Chiral XY chain in the potential 1.5(1 − cos x) + 0.8(1 − cos 3x)

An infinite classical chain has planar spins at angles xᵢ, and H = Σ [W(xᵢ₊₁ − xᵢ) + V(xᵢ)], with W(d) = 1 − cos(d − a) and V(x) = 1.5(1 − cos x) + 0.8(1 − cos 3x). Bound the least energy per site, E₀, over all configurations and mean twists, for a = 35°, 55°, 80°, 110°, 140° and 175°.

Bounds are rounded outwards (lower ones down, upper ones up). Gaps come from the printed bounds.

Give the link from x to y the energy W(y − x) + (V(x) + V(y))/2 + u(y) − u(x). For any bounded u the last two terms telescope, so the cheapest link bounds E₀ from below. The symmetry (x, y) → (−y, −x) allows an odd u, so take u = Σ bₘ sin mx, with m = 1 to n. A linear program chooses the bₘ, and interval arithmetic on a refined grid, with a bound on the curvature between its points, proves each minimum. By periodicity only |y − x − a| ≤ π matters.

For a = 35°, the trial state, from a search of periodic ones, has every x = 0°. It gives E₀ ≤ 0.18085, while states with mean steps of 60° and 51.4° lie 570% and 630% higher (such comparisons use unrounded energies, and omit rivals with periods over 7 sites, which can lie closer or slightly lower). With u = 0 a cheapest link runs from about −5° to 5°, and changes sin x by 0.17, which a chain cannot do on average. Percentages are relative to the upper bound.

n | bₘ | lower bound | gap
0 | – | 0.1262 | 30%
1 | 0.59 | 0.18080 | 0.028%

For a = 55°, the trial state has every x = 0°. It gives E₀ ≤ 0.42643, while states with mean steps of 60° and 51.4° lie 174% and 207% higher. With u = 0 a cheapest link runs from about −8° to 8°, and changes sin x by 0.28.

n | bₘ | lower bound | gap
0 | – | 0.306 | 28%
1 | 0.8 | 0.42635 | 0.019%

For a = 80°, the trial state has every x = 0°. It gives E₀ ≤ 0.82636, while states with mean steps of 51.4° and 60° lie 40% and 46% higher. With u = 0 a cheapest link runs from about −12° to 12°, and changes sin x by 0.42.

n | bₘ | lower bound | gap
0 | – | 0.626 | 24%
1 | 0.93 | 0.82571 | 0.079%

For a = 110°, the trial state has every x = 0°. It gives E₀ ≤ 1.34203, while states with mean steps of 60° and 72° lie 2.9% and 3.5% higher. With u = 0 a cheapest link runs from about −108° to 0°, and changes sin x by 0.95.

n | bₘ | lower bound | gap
0 | – | 1.058 | 21%
1 | 0.5 | 1.2905 | 3.8%
2 | 0.60, 0.17 | 1.34201 | 0.0015%

For a = 140°, the trial state takes x = 0°, 111.9°, 248.1° and repeats 360° further on, a mean step of 120°. It gives E₀ ≤ 1.49956, while states with mean steps of 102.9° and 90° lie 2.5% and 4.4% higher. With u = 0 a cheapest link runs from about −115° to 5°, and changes sin x by 0.99.

n | bₘ | lower bound | gap
0 | – | 1.157 | 23%
1 | 0.338 | 1.4754 | 1.6%
2 | 0.277, −0.089 | 1.4835 | 1.1%
3 | 0.3236, −0.0817, 0.0980 | 1.49949 | 0.0047%

For a = 175°, the trial state takes x = −10.2°, 121.7° and repeats 360° further on, a mean step of 180°. It gives E₀ ≤ 1.54796, while states with mean steps of 154.3° and 144° lie 4.8% and 6.7% higher. With u = 0 a cheapest link runs from about −121° to 10°, and changes sin x by 1.0.

n | bₘ | lower bound | gap
0 | – | 1.4823 | 4.2%
1 | 0.063 | 1.54619 | 0.11%

The lower bounds took 2 s.